Limits on short-range order in an alloy on the lattice of A15 chains

The infinite lattice of A15 chains has sites (0,2,−1), (2,−1,0), (2,1,0), (0,2,1), (−1,0,2), (1,0,2), repeated with periods (4,0,0), (0,4,0) and (0,0,4), with metric R² = x² + y² + z². A fraction θ of the sites hold solute atoms (n = 1), and the rest host atoms (n = 0). Each symmetry class of pairs has a mean P = ⟨nᵢnⱼ⟩ and a Warren–Cowley parameter α = (P − θ²)/(θ − θ²).

class | R² | example | pairs per site
1 | 4 | (2,−1,0) to (2,1,0) | 1
2 | 6 | (2,1,0) to (0,2,1) | 4
3 | 14 | (−2,1,0) to (1,0,2) | 8
4 | 16 | (−2,1,0) to (2,1,0), no site at its midpoint | 2

Bound α₄ from both sides, over all arrangements with (θ, α₁, α₂, α₃) = (2/5, 0.2, −0.25, −0.05), (1/2, −0.5, −0.2, 0.15) or (2/5, 0.05, −0.3, 0.35).

An inequality that holds in every state of a small cluster can be averaged over all the cluster's symmetry images. That makes it a linear constraint on the moments (θ, P₁, P₂, P₃, P₄) in any configuration, periodic or not. Below, a, b, c, … are the values on a cluster's sites, in order, and brackets give the classes of their pairs. Coexisting domains of periodic structures attain any weighted mean of their moments.

For (2/5, 0.2, −0.25, −0.05), P = (4 + 6α)/25.
Trivially P₁ ≥ 0, so α₁ ≥ −2/3. Let I be solute atoms only at (1,0,−2), (−2,−1,0), (2,5,0), (0,2,1), (3,0,2), (0,−2,3), with periods (4,4,4), (4,−4,4), (−4,4,4) (24-site cell, space group I-43d), with moments (1/4, 0, 0, 1/8, 0). Let II be solute atoms only where x − y − z ≡ 1 mod 4 (6-site cell, space group R32), with moments (1/2, 0, 1/4, 1/4, 1/2). The mixture (2/5) I + (3/5) II attains it.
On the pair a (2,−1,0), b (2,1,0) [in class 1], L₁ = ⟨b(1−a)⟩ = θ − P₁ ≥ 0.
P₁ = θ − L₁ ≤ 2/5, so α₁ ≤ 1. Let III be the pure host, with moments (0, 0, 0, 0, 0). Let IV be the pure solute, with moments (1, 1, 1, 1, 1). The mixture (3/5) III + (2/5) IV attains it.

Now fix α₁ = 0.2, so that P₁ = 26/125.
On the equilateral triangle a (2,1,0), b (0,2,1), c (1,0,2) [all pairs in class 2], the integer N = a+b+c has ⟨N⟩ = 3θ and ⟨N²⟩ = 3θ + 6P₂, so (N−1)(N−2) ≥ 0 gives L₂ = 1 − 3θ + 3P₂ ≥ 0.
P₂ = (3θ + L₂ − 1)/3 ≥ 1/15, so α₂ ≥ −7/18. Let V be solute atoms only where 2x + y + z ≡ 1, 3 mod 8 (12-site cell, space group P4₂/mnm), with moments (1/3, 1/6, 0, 1/6, 1/6). Let VI be solute atoms only where y ≡ 1 mod 2 (6-site cell, space group P4₂/mmc), with moments (1/3, 1/3, 0, 0, 1/3). Let VII be solute atoms only at (3,0,−2), (0,2,−1), (2,−1,0), (0,2,1), (3,0,2), (2,1,4), with periods (4,0,0), (0,4,4), (0,4,−4) (12-site cell, space group P-42₁m), with moments (1/2, 1/6, 1/6, 1/3, 1/3). The mixture (44/125) V + (31/125) VI + (2/5) VII attains it.
On (2,−1,0), (2,1,0), (1,0,2) [ab in class 1; ac, bc in 2], (a+b−c)(a+b−c−1) ≥ 0 gives L₃ = θ + P₁ − 2P₂ ≥ 0.
P₂ = (θ + P₁ − L₃)/2 ≤ 38/125, so α₂ ≤ 3/5. The mixture (51/125) III + (48/125) II + (26/125) IV attains it.

Now fix α₂ = −0.25, so that P₁ = 26/125 and P₂ = 1/10.
On a (0,2,−1), b (2,−1,0), c (2,1,0), d (0,2,1), e (−1,0,2), f (1,0,2) [ad, bc, ef in 1; ac, bf, cd, cf, de, df in 2; ab, ae, af, bd, be, ce in 3], N = a+b+c+d+e+f has ⟨N⟩ = 6θ and ⟨N²⟩ = 6θ + 6P₁ + 12P₂ + 12P₃, so (N−2)(N−3) ≥ 0 gives L₄ = 1 − 4θ + P₁ + 2P₂ + 2P₃ ≥ 0.
P₃ = (4θ + L₄ − 1 − P₁ − 2P₂)/2 ≥ 12/125, so α₃ ≥ −4/15. Let VIII be solute atoms only at (0,2,−9), (3,0,−2), (2,−9,0), (2,−5,0), (2,1,0), (2,5,0), (2,9,0), (2,11,0), (0,2,1), (0,6,1), (0,10,1), (1,0,2), (0,−6,3), (0,−2,3), (1,0,6), with periods (4,0,0), (0,4,4), (0,12,−12) (36-site cell, space group P2), with moments (5/12, 1/18, 7/36, 1/9, 11/36). Let IX be solute atoms only where z ≡ 1, 2 mod 4 (6-site cell, space group Pmm2), with moments (1/2, 1/3, 1/6, 1/6, 1/2). The mixture (72/125) VI + (6/125) VIII + (42/125) II + (1/25) IX attains it.
On (−2,−1,0), (0,2,1), (1,0,2) [bc in 2; ab, ac in 3], (b+c−a)(b+c−a−1) ≥ 0 gives L₅ = θ + P₂ − 2P₃ ≥ 0.
P₃ = (θ + P₂ − L₅)/2 ≤ 1/4, so α₃ ≤ 3/8. The mixture (14/125) I + (81/125) V + (21/125) VII + (9/125) IV attains it.

Now fix α₃ = −0.05, so that P₁ = 26/125, P₂ = 1/10 and P₃ = 37/250.
On a (1,0,−2), b (−2,1,0), c (2,1,0), d (0,−2,1), e (0,2,1), f (1,0,2) [ac, be, ce, cf, df, ef in 2; ab, ad, ae, bd, bf, cd in 3; af, bc, de in 4], N = a+b+c+d+e+f has ⟨N⟩ = 6θ and ⟨N²⟩ = 6θ + 12P₂ + 12P₃ + 6P₄, so (N−2)(N−3) ≥ 0 gives L₆ = 1 − 4θ + 2P₂ + 2P₃ + P₄ ≥ 0.
P₄ = 4θ + L₆ − 1 − 2P₂ − 2P₃ ≥ 13/125, so α₄ ≥ −7/30. Let X be solute atoms only where 9x + 3y + 2z ≡ 0, 1, 8, 15, 16, 19, 21 mod 24 (36-site cell, space group P4₂/n), with moments (7/18, 1/9, 1/9, 1/6, 0). Let XI be solute atoms only at (2,−1,0), (2,1,0), (6,1,0), (−2,3,0), (2,3,0), (2,5,0), (−1,0,2), (1,0,2), (3,0,2), (1,0,6), with periods (4,0,4), (4,4,−4), (−4,4,4) (24-site cell, space group C2/m), with moments (5/12, 1/3, 1/12, 7/48, 5/24). Let XII be solute atoms only at (3,0,−2), (2,−1,0), (2,1,0), (2,3,0), (1,0,2), (2,1,4), with periods (4,0,0), (0,4,4), (0,4,−4) (12-site cell, space group Cmme), with moments (1/2, 1/3, 1/6, 1/6, 1/3). Let XIII be solute atoms only at (0,2,−1), (2,−1,0), (2,1,0), (2,3,0), (2,5,0), (0,2,1), (−1,0,2), (1,0,2), (3,0,2), (5,0,2), (0,2,3), (0,2,5), with periods (4,4,4), (4,−4,4), (−4,4,4) (24-site cell, space group I4₁32), with moments (1/2, 1/2, 1/4, 1/4, 0). The mixture (11/125) VI + (72/125) X + (32/125) XI + (8/125) XII + (2/125) XIII attains it.
On (−2,1,0), (2,1,0), (1,0,2) [bc in 2; ac in 3; ab in 4], (b+c−a)(b+c−a−1) ≥ 0 gives L₇ = θ + P₂ − P₃ − P₄ ≥ 0.
P₄ = θ + P₂ − P₃ − L₇ ≤ 44/125, so α₄ ≤ 4/5. The mixture (36/125) V + (99/250) VI + (36/125) II + (7/250) IV attains it. These bounds on α₄ span 62% of a lone pair's range, −2/3 to 1.

For (1/2, −0.5, −0.2, 0.15), P = (1 + α)/4, so P₁ = 1/8, P₂ = 1/5 and P₃ = 23/80.
On a (−2,1,0), b (2,1,0), c (0,−2,1), d (0,2,1), e (−1,0,2), f (1,0,2) [ef in 1; ad, ae, bd, bf, ce, cf, de, df in 2; ac, af, bc, be in 3; ab, cd in 4], N = a+b+c+2d+e+f has ⟨N⟩ = 7θ and ⟨N²⟩ = 9θ + 2P₁ + 24P₂ + 8P₃ + 6P₄, so (N−3)(N−4) ≥ 0 gives L₈ = 6 − 20θ + P₁ + 12P₂ + 4P₃ + 3P₄ ≥ 0.
P₄ = (20θ + L₈ − 6 − P₁ − 12P₂ − 4P₃)/3 ≥ 13/120, so α₄ ≥ −17/30. Let XIV be solute atoms only at (−1,0,−2), (3,0,−2), (0,−2,−1), (2,−1,0), (−2,1,0), (2,3,0), (0,2,1), (1,0,2), (5,0,2), (0,−2,3), (2,1,4), (0,2,5), with periods (4,4,4), (4,−4,4), (−4,4,4) (24-site cell, space group Ia-3d), with moments (1/2, 0, 1/4, 1/4, 0). Let XV be solute atoms only where 2x + y + z ≡ 0, 1, 3 mod 8 (12-site cell, space group P-4n2), with moments (1/2, 1/6, 1/6, 1/3, 1/6). Let XVI be solute atoms only where x + 2y − z ≡ 0, 3, 5, 7, 9, 12 mod 16 (24-site cell, space group P2₁/c), with moments (1/2, 1/3, 1/6, 7/24, 1/6). The mixture (2/5) XIV + (9/20) XV + (1/20) XII + (1/10) XVI attains it.
P₄ = θ + P₂ − P₃ − L₇ ≤ 33/80, so α₄ ≤ 13/20. Let XVII be host atoms only where x ≡ 1 mod 2 (6-site cell, space group P4₂/mmc), with moments (2/3, 2/3, 1/3, 1/3, 2/3). The mixture (3/80) VI + (2/5) II + (21/40) VII + (3/80) XVII attains it. These bounds on α₄ span 61% of a lone pair's range, −1 to 1.

For (2/5, 0.05, −0.3, 0.35), P = (4 + 6α)/25, so P₁ = 43/250, P₂ = 11/125 and P₃ = 61/250.
On a (−1,0,−2), b (1,0,−2), c (0,−2,−1), d (0,2,−1), e (−2,−1,0), f (2,−1,0), g (−2,1,0), k (2,1,0), l (0,−2,1), m (0,2,1), o (−1,0,2), p (1,0,2), add these lines, whose means follow the arrows:
  ac + ad + ae + ag + bc + bd + bf + bk + ce + cf + dg + dk + el + eo + fl + fp + gm + go + km + kp + lo + lp + mo + mp → 24P₂
  −(af + ak + al + am + be + bg + bl + bm + cg + ck + co + cp + de + df + do + dp + em + ep + fm + fo + gl + gp + kl + ko) → −24P₃
  ao + bp + cd + ef + gk + lm → 6P₄
Over 2¹² states the least sum is −3, so L₉ = 1 + 8P₂ − 8P₃ + 2P₄ ≥ 0.
P₄ = (8P₃ + L₉ − 1 − 8P₂)/2 ≥ 31/250, so α₄ ≥ −3/20. Let XVIII be solute atoms only where 3y + z ≡ 1, 2, 3 mod 8 (12-site cell, space group P4₂/m), with moments (1/2, 1/3, 1/6, 1/3, 1/6). The mixture (32/125) I + (27/125) V + (6/25) XV + (36/125) XVIII attains it.
P₄ = θ + P₂ − P₃ − L₇ ≤ 61/250, so α₄ ≤ 7/20. The mixture (6/125) III + (63/125) V + (54/125) VII + (2/125) IV attains it. These bounds on α₄ span 30% of a lone pair's range, −2/3 to 1.

The searches whose results were kept took 0.5 s, with candidate clusters and inequalities already listed.